Ground-state bootstrap of a circuit of four Josephson junctions on three islands

Superconducting islands 1, 2 and 3 and the ground, 0, are joined by the junctions 1–0, 1–2, 1–3 (flux phase π) and 3–0. A junction of the default area, 1, has capacitance C and Josephson energy 0.5, in units of e²/2C. A further capacitance C joins each of 1–0, 2–0 and 3–0. H = 4nᵀc⁻¹n + V, where c is the capacitance matrix in units of C, nⱼ = −i ∂/∂φⱼ counts Cooper pairs, with no cut-off, and
  V = −0.5 cos φ₁ − 0.5 cos φ₃ + 0.5 cos(φ₁ − φ₃) − 0.5 cos(φ₁ − φ₂).
Bound the ground energy E₀ on both sides.

Bounds, including derived ones, are rounded outwards (lower ones down, upper ones up). Gaps and growth factors come from the printed numbers.

Here c = [4, −1, −1; −1, 2, 0; −1, 0, 3], so the charging energy is (24n₁² + 24n₁n₂ + 16n₁n₃ + 44n₂² + 8n₂n₃ + 28n₃²)/19. The ground state is invariant under (φ₁, φ₂, φ₃) → (−φ₁, −φ₂, −φ₃). For an angle θ, write i[H, θ] = 2κm with [θ, m] = i, and V′ = i[m, V]. The stationarity of m sin tθ is the recursion 2κt⟨m cos tθ m⟩ = ⟨V′ sin tθ⟩ − ½κt³⟨cos tθ⟩. For instance, at t = 1:
  θ = φ₁: κ = 24/19, m = (6n₁ + 3n₂ + 2n₃)/6, V′ = (6 sin φ₁ + 2 sin φ₃ − 4 sin(φ₁ − φ₃) + 3 sin(φ₁ − φ₂))/12
    ⟨m cos θ m⟩ = (114 − 288⟨cos φ₁⟩ + 57⟨cos φ₂⟩ − 76⟨cos φ₃⟩ − 114⟨cos 2φ₁⟩ − 38⟨cos(φ₁ + φ₃)⟩ + 38⟨cos(φ₁ − φ₃)⟩ + 76⟨cos(2φ₁ − φ₃)⟩ − 57⟨cos(2φ₁ − φ₂)⟩)/1152
  θ = φ₁ − φ₃: κ = 36/19, m = (4n₁ + 2n₂ − 5n₃)/9, V′ = (4 sin φ₁ − 5 sin φ₃ − 9 sin(φ₁ − φ₃) + 2 sin(φ₁ − φ₂))/18
    ⟨m cos θ m⟩ = (−171 + 95⟨cos φ₁⟩ + 76⟨cos φ₃⟩ − 648⟨cos(φ₁ − φ₃)⟩ + 38⟨cos(φ₂ − φ₃)⟩ − 76⟨cos(2φ₁ − φ₃)⟩ − 95⟨cos(φ₁ − 2φ₃)⟩ + 171⟨cos(2φ₁ − 2φ₃)⟩ − 38⟨cos(2φ₁ − φ₂ − φ₃)⟩)/2592

For a real periodic F, H is the local energy ε = (H exp F)/exp F plus a positive form in the operators ∂ⱼ − ∂ⱼF. Take
  F = 0.25 cos φ₁ + 0.22 cos φ₃ − 0.19 cos(φ₁ − φ₃) + 0.18 cos(φ₁ − φ₂)
  ∂₁F = −0.25 sin φ₁ + 0.19 sin(φ₁ − φ₃) − 0.18 sin(φ₁ − φ₂)
  ∂₂F = 0.18 sin(φ₁ − φ₂)
  ∂₃F = −0.22 sin φ₃ − 0.19 sin(φ₁ − φ₃)
  ε = (−13951 − 13320 cos φ₁ − 2700 cos φ₂ − 12900 cos φ₃ + 3750 cos 2φ₁ + 2200 cos(φ₁ + φ₃) + 11100 cos(φ₁ − φ₃) − 7900 cos(φ₁ − φ₂) + 1368 cos(φ₂ − φ₃) + 3388 cos 2φ₃ − 3800 cos(2φ₁ − φ₃) + 2700 cos(2φ₁ − φ₂) − 4180 cos(φ₁ − 2φ₃) + 792 cos(φ₁ − φ₂ + φ₃) − 792 cos(φ₁ − φ₂ − φ₃) + 3249 cos(2φ₁ − 2φ₃) − 1368 cos(2φ₁ − φ₂ − φ₃) + 3564 cos(2φ₁ − 2φ₂))/95000
A sum of squares proves ε ≥ −0.39, so E₀ ≥ −0.39.

At level L, an operator O combines products of up to L of V's exponentials, and of up to L − 1 with one nⱼ. Every state has ⟨O†O⟩ ≥ 0, and the ground state is stationary and has ⟨O†[H, O]⟩ ≥ 0 too. The least and greatest ⟨H⟩ that they allow bound E₀, by exactly checked semidefinite duals. The gap is from the lower bound to the best trial energy, relative to the energy gained from V, −E₀ ≈ 0.231.

L | operators | lower, from ⟨O†O⟩ alone | lower | upper | gap | seconds
1 | 12 | −0.364 | −0.261 | none | 0.13 | 0.1
2 | 62 | −0.2330 | −0.23090 | 0.936 | 6.1×10⁻⁴ | 7

Trial states give E₀ ≤ −0.136 (a product state) and E₀ ≤ −0.23076 (all |nⱼ| ≤ 9). The bootstrap's upper bound can't pass about 0.42, the ground energy with n shifted by (0, 0.5, 0.5), whose commutators are the same. With constraints left out at level 2:

restriction | lower | distance from the best trial energy grows by
no exponential multiplies an nⱼ | −0.2346 | ×27
only multiples of one term's angle | −0.23137 | ×4.4
⟨O†[H, O]⟩ ≥ 0 only at level 1, stationarity kept | −0.2328 | ×15
no product of two exponentials | −0.2348 | ×29
no new operator uses φ₁ − φ₃ | −0.2337 | ×21

The constraints bound other means too. The last two columns are uncertified.

mean of | certified at level 2, with ⟨H⟩ ≤ the trial energy | an optimum of ⟨O†O⟩ ≥ 0 at level 1 | product state
cos φ₁ | [0.246, 0.257] | 0.33 | 0.30
cos(φ₁ − φ₂) | [0.2068, 0.2124] | 0.35 | 0.020
cos(φ₁ − φ₃) | [−0.1453, −0.1390] | −0.20 | 0.069
cos φ₃ | [0.1999, 0.2082] | 0.27 | 0.23
n₁² | [0.0752, 0.0783] | 0.083 | 0.048
n₁n₂ | [−0.0223, −0.0211] | −0.027 | 0 within 10⁻⁴
n₃² | [0.0427, 0.0452] | 0.051 | 0.026

O = −sin φ₁ + 0.6 sin φ₃ − 0.3 sin(φ₁ − φ₃) has zero mean, ⟨O[H, O]⟩ ≤ 1.11 and ⟨O²⟩ ≥ 0.952, so E₁ − E₀ ≤ 1.166 (diagonalization gives 1.114). With a flux phase of 0 on junction 1–3 instead, level 2 and a trial state put E₀ in [−0.35598, −0.35550], lower by at least 0.124. Second-order perturbation theory gives −0.3037, which is provably too low.